Entropy of a three-state model with anisotropic exclusions on the square lattice

Each site of the infinite square lattice is in one of the states a, b, c. Neighbours along x may not form the pairs bb or cc, and neighbours along y may not form the pairs ac or bb, in either order. All allowed configurations have weight 1. Bound κ = lim Z^(1/N), where Z sums these weights on a rectangle of N sites with free boundaries. The entropy per site is ln κ.

Bounds are rounded outwards (lower ones down, upper ones up), and the gaps between them come from the printed numbers.

Let λₙ and μₙ be the growth factors of Z per row on an open strip and on a cylinder, with rows of n sites along x. Building Z column by column instead uses a matrix S that is symmetric, because the weights are mirror symmetric. Rayleigh's principle for S, with half of a strip as trial vector, gives κ^(n−m) ≥ λₙ/λₘ for odd m < n, and tr Sⁿ gives κⁿ ≤ μₙ for even n (Calkin–Wilf).

Each growth factor is the top eigenvalue of a transfer matrix T. Rows equivalent under spatial symmetry form one class, as do those joined by a slash, which continue alike. Entry (i, j) sums the weights of all rows of class j that can follow one of class i. Rows that are forbidden, or that nothing can follow, are left out.

Strip of 1, on a, b, c: T = [1 1 0; 1 0 1; 0 1 1], so λ₁ = 2.
Strip of 2, on aa, ab, ac/bc: T = [1 2 0; 1 1 2; 0 1 2] has the characteristic factor x³ − 4x² + x + 4, so λ₂ ≈ 3.3429. Closing it changes nothing, so μ₂ = λ₂.
Strip of 3, on aaa, aab, aac, aba, abc, aca, acb, bab, bac, bcb, cac, cbc: T = [1 2 0 1 0 0 0 1 0 0 0 0; 1 1 1 1 1 0 0 0 1 0 0 0; 0 1 1 0 1 0 0 1 1 0 0 0; 1 2 0 0 0 1 2 1 0 1 0 0; 0 1 1 0 0 0 1 1 1 1 0 0; 0 0 0 1 0 1 2 0 0 1 0 0; 0 0 0 1 1 1 1 0 0 0 0 0; 1 0 2 1 2 0 0 0 0 0 1 1; 0 1 1 0 1 0 0 0 1 0 1 1; 0 0 0 1 2 1 0 0 0 0 0 1; 0 0 0 0 0 0 0 1 2 0 1 1; 0 0 0 0 0 0 0 1 2 1 1 0] maps (23, 25, 21, 29, 23, 16, 14, 31, 23, 19, 20, 20) to (133, 144, 123, 167, 133, 92, 82, 180, 132, 111, 117, 116), so 132/23 ≤ λ₃ ≤ 82/14. Numerically, λ₃ ≈ 5.7913.
Cylinder of 3, on aaa, aab, aac/abc: T = [1 3 0; 1 2 3; 0 1 3] has the characteristic factor x² − 4x − 3, so μ₃ = 2 + √7 ≈ 4.6458.
Cylinder of 4, on aaaa, aaab, aaac/aabc, abab, abac, abcb, acac, acbc, bcbc: T = [1 4 0 2 0 0 0 0 0; 1 3 3 1 1 1 0 0 0; 0 1 3 1 1 1 0 0 0; 1 2 6 1 0 2 1 2 1; 0 1 3 0 1 1 1 2 1; 0 1 3 1 1 2 0 1 1; 0 0 0 1 2 0 1 2 1; 0 0 0 1 2 1 1 1 0; 0 0 0 1 2 2 1 0 1] maps (21, 25, 17, 35, 20, 23, 15, 14, 17) to (191, 225, 154, 314, 179, 208, 135, 127, 153), so 179/20 ≤ μ₄ ≤ 191/21. Numerically, μ₄ ≈ 9.0171.

Each eigenvalue lies between a Rayleigh quotient and the largest ratio (Tv)ᵢ/vᵢ of a positive vector (Collatz–Wielandt), and what follows uses those enclosures unrounded, or the exact values. The table takes the best m, and gives the least gap so far in ln κ over the entropy, Δ ≈ 0.540 per site.
n | m | κ ≥ | κ ≤ | gap/Δ | time
2 | 1 | 1.6714 | 1.8284 | 17% | <0.01 s
3 | 1 | 1.7016 | – | 13% | <0.01 s
4 | 3 | 1.7098 | 1.7329 | 2.5% | <0.01 s
5 | 3 | 1.7139 | – | 2.0% | <0.01 s
6 | 5 | 1.7149 | 1.7208 | 0.64% | <0.01 s
7 | 5 | 1.7155 | – | 0.57% | <0.01 s
8 | 7 | 1.7157 | 1.7177 | 0.22% | 0.06 s
9 | 7 | 1.7158 | – | 0.20% | 0.07 s
10 | 9 | 1.71585 | 1.71659 | 0.080% | 1 s
11 | 9 | 1.71587 | – | 0.078% | 1 s
12 | 11 | 1.71587 | 1.71619 | 0.035% | 14 s

Parity matters here: λ₃/λ₂ = 1.732 exceeds κ and μ₃^(1/3) = 1.669 is below κ. Strips and cylinders with rows along y give 1.7157 ≤ κ ≤ 1.7211 up to n = 8.

Altogether 0.53992 ≤ ln κ ≤ 0.54011. With activities exp(∓0.05) for state a, μ₁₂ gives κ ≤ 1.67215 and κ ≤ 1.76306. By convexity, with κ ≥ 1.71587, its share ρ of the sites obeys 0.516 ≤ ρ ≤ 0.543.